Order of two Bloch levels at M in a tetragonal lattice with space group P4₂/m

A particle in the infinite continuum has H = −∇² + V, with

V = −0.3 C₁ + 0.6 C₂ − 0.8 C₃ − 0.8 C₄
C₁ = cos x + cos y
C₂ = cos x cos z − cos y cos z
C₃ = cos x cos y
C₄ = sin x sin y cos z

The coordinates are the phases bᵢ·r of the cell's reciprocal basis, so ∇² = ∂x² + ∂y² + 0.75∂z², with energies in units of ħ²b₁²/2m. Reciprocal vectors G = (h, j, l) have integer entries, and |G|² = h² + j² + 0.75l².

At Bloch vector k = (1/2, 1/2, 0), sector A is even under (x, y, z) → (−x, −y, −z) and (−y, x, −z + π). Sector B is even under (−x, −y, −z), and odd under (−y, x, −z + π). Bound their lowest levels, E_A and E_B, and Δ = E_B − E_A.

Bounds are rounded outwards (lower ones down, upper ones up), and each term in a sum's upper bound is rounded up. Percentages, and bounds on Δ for this V, come from the printed numbers.

Term by term V ≥ −(0.3×2 + 0.6×2 + 0.8×1 + 0.8×1) = −3.4, and subdividing the cell proves V ≥ v = −1.41.

Sector A has symmetrized waves of kinetic energy 0.5, 1.25, 2.5, …, of which eight are needed.

function | kinetic energy t | mean square
f₁ = cos(x/2) cos(y/2) | 0.5 | 1/4
f₂ = sin(x/2) sin(y/2) cos z | 1.25 | 1/8
f₃ = cos(3x/2 + y/2) + cos(x/2 − 3y/2) | 2.5 | 1
f₄ = cos(3x/2 − y/2) + cos(x/2 + 3y/2) | 2.5 | 1
f₅ = cos(3x/2 + y/2) cos z − cos(x/2 − 3y/2) cos z | 3.25 | 1/2
f₆ = cos(3x/2 − y/2) cos z − cos(x/2 + 3y/2) cos z | 3.25 | 1/2
f₇ = cos(3x/2) cos(3y/2) | 4.5 | 1/4
f₈ = sin(3x/2) sin(3y/2) cos z | 5.25 | 1/8

C₁f₁ = f₁ + (1/4) f₃ + (1/4) f₄
C₂f₁ = (1/4) f₅ + (1/4) f₆
C₃f₁ = (1/4) f₁ + (1/8) f₃ + (1/8) f₄ + (1/4) f₇
C₄f₁ = (1/4) f₂ − (1/8) f₅ + (1/8) f₆ + (1/4) f₈
Vf₁ = −0.5 f₁ − 0.2 f₂ − 0.175 f₃ − 0.175 f₄ + 0.25 f₅ + 0.05 f₆ − 0.2 f₇ − 0.2 f₈

So f₁ has energy θ = 0.5 − 0.5 = 0, and squared couplings (after normalization) w₂ = 0.2²/2 = 0.02, w₃ = 0.175²×4 = 0.1225, w₄ = 0.175²×4 = 0.1225, w₅ = 0.25²×2 = 0.125, w₆ = 0.05²×2 = 0.005, w₇ = 0.2² = 0.04 and w₈ = 0.2²/2 = 0.02. W = V − v is nonnegative with mean 0.91 in f₁, so Cauchy–Schwarz gives W ≥ |Wf₁⟩⟨Wf₁|/⟨f₁, Wf₁⟩ (Aronszajn). This rank-one term lifts the lowest level of −∇² + v from −0.91 to at least E, for any E between that and the next level, −0.16, at which Σ w/(t + v − E) ≤ 0.91²/(E + 0.91) − 0.91. At E = −0.29 the left side is 0.02/0.13 + 0.245/1.38 + 0.13/2.13 + 0.04/3.38 + 0.02/4.13 ≤ 0.154 + 0.178 + 0.062 + 0.012 + 0.005 = 0.411 and the right is at least 0.425, so E_A ≥ −0.29. V averages 0 in f₃, so f₁ + u f₃ has energy (−1.4 u + 10 u²)/(1 + 4 u²), and u = 0.069 gives E_A ≤ −0.04.

Sector B starts at t = 0.5, 1.25, 2.5, …, of which eight are needed.

function | t | mean square
g₁ = sin(x/2) sin(y/2) | 0.5 | 1/4
g₂ = cos(x/2) cos(y/2) cos z | 1.25 | 1/8
g₃ = cos(3x/2 + y/2) − cos(x/2 − 3y/2) | 2.5 | 1
g₄ = cos(3x/2 − y/2) − cos(x/2 + 3y/2) | 2.5 | 1
g₅ = cos(3x/2 + y/2) cos z + cos(x/2 − 3y/2) cos z | 3.25 | 1/2
g₆ = cos(3x/2 − y/2) cos z + cos(x/2 + 3y/2) cos z | 3.25 | 1/2
g₇ = sin(3x/2) sin(3y/2) | 4.5 | 1/4
g₈ = cos(3x/2) cos(3y/2) cos z | 5.25 | 1/8

C₁g₁ = −g₁ − (1/4) g₃ + (1/4) g₄
C₂g₁ = −(1/4) g₅ + (1/4) g₆
C₃g₁ = (1/4) g₁ + (1/8) g₃ − (1/8) g₄ + (1/4) g₇
C₄g₁ = (1/4) g₂ − (1/8) g₅ − (1/8) g₆ + (1/4) g₈
Vg₁ = 0.1 g₁ − 0.2 g₂ − 0.025 g₃ + 0.025 g₄ − 0.05 g₅ + 0.25 g₆ − 0.2 g₇ − 0.2 g₈

Here θ = 0.5 + 0.1 = 0.6, and w₂ = 0.2²/2 = 0.02, w₃ = 0.025²×4 = 0.0025, w₄ = 0.025²×4 = 0.0025, w₅ = 0.05²×2 = 0.005, w₆ = 0.25²×2 = 0.125, w₇ = 0.2² = 0.04 and w₈ = 0.2²/2 = 0.02. Now W has mean 1.51, and E = −0.18 lies between −0.91 and −0.16. The sum is 0.02/0.02 + 0.005/1.27 + 0.13/2.02 + 0.04/3.27 + 0.02/4.02 ≤ 1.000 + 0.004 + 0.065 + 0.013 + 0.005 = 1.087, against 1.51²/0.73 − 1.51 ≥ 1.613, so E_B ≥ −0.18. V averages 0 in g₆, so g₁ + u g₆ has energy (0.6 + u + 6.5 u²)/(1 + 2 u²), and u = −0.093 gives E_B ≤ 0.56.

So far −0.14 ≤ Δ ≤ 0.85, which leaves the order open. Now let P project on a sector's n functions of least kinetic energy, listed above or not. Ritz's upper bound ignores the rest. Schur's lower bound keeps the couplings to them, but lowers V to −1.41 among them. Aronszajn's lowers W = V + 1.41 ≥ 0 to WP(PWP)⁻¹PW, and also bounds the second level, which Temple's inequality needs.

sector | n | Ritz (upper) | Schur | Aronszajn | Temple | (upper − best lower)/splitting | time
A | 1 | 0.00 | −0.36 | −0.29 | no bound | 48% | 5 ms
A | 4 | −0.114 | −0.186 | −0.179 | −0.255 | 11% | 5 ms
A | 9 | −0.1572 | −0.1608 | −0.1605 | −0.1725 | 0.55% | 5 ms
A | 23 | −0.159998 | −0.160091 | −0.160089 | −0.160700 | 0.015% | 6 ms
A | 51 | −0.16007856 | −0.16007939 | −0.16007938 | −0.16008932 | 0.00014% | 9 ms
B | 1 | 0.60 | −0.19 | −0.18 | no bound | 130% | 5 ms
B | 4 | 0.501 | 0.396 | 0.410 | −1.584 | 15% | 5 ms
B | 9 | 0.4490 | 0.4400 | 0.4404 | 0.2762 | 1.4% | 5 ms
B | 23 | 0.44234 | 0.44217 | 0.44217 | 0.43493 | 0.028% | 6 ms
B | 51 | 0.4421946 | 0.4421934 | 0.4421934 | 0.4421059 | 0.00020% | 10 ms

Hence 0.60227196 ≤ Δ ≤ 0.60227398, and A is lower. Among all the levels at this k (uncertified), E_A is band 1 and E_B is band 4.

First-order perturbation theory gives Δ = 0.6. Second order gives 0 − 0.02/0.75 − 0.245/2 − 0.13/2.75 − 0.04/4 − 0.02/4.75 ≈ −0.2106 for A, which is provably too low, by about 8.4% of |Δ|. For B it gives 0.6 − 0.02/0.75 − 0.005/2 − 0.13/2.75 − 0.04/4 − 0.02/4.75 ≈ 0.5094, which is provably too high, by about 11% of |Δ|.

By Hellmann–Feynman, ⟨C⟩ is a level's slope in that term's amplitude. The means in the converged states are uncertified, and the last column is proved.

term | mean in f₁ | in state A | in g₁ | in state B | Δ without the term
C₁ | 1 | 1.26 | −1 | −0.0003 | [−0.000001, 0.000001]
C₂ | 0 | −0.06 | 0 | −0.12 | [0.619, 0.620]
C₃ | 1/4 | 0.41 | 1/4 | 0.28 | [0.490, 0.491]
C₄ | 0 | 0.05 | 0 | 0.20 | [0.701, 0.702]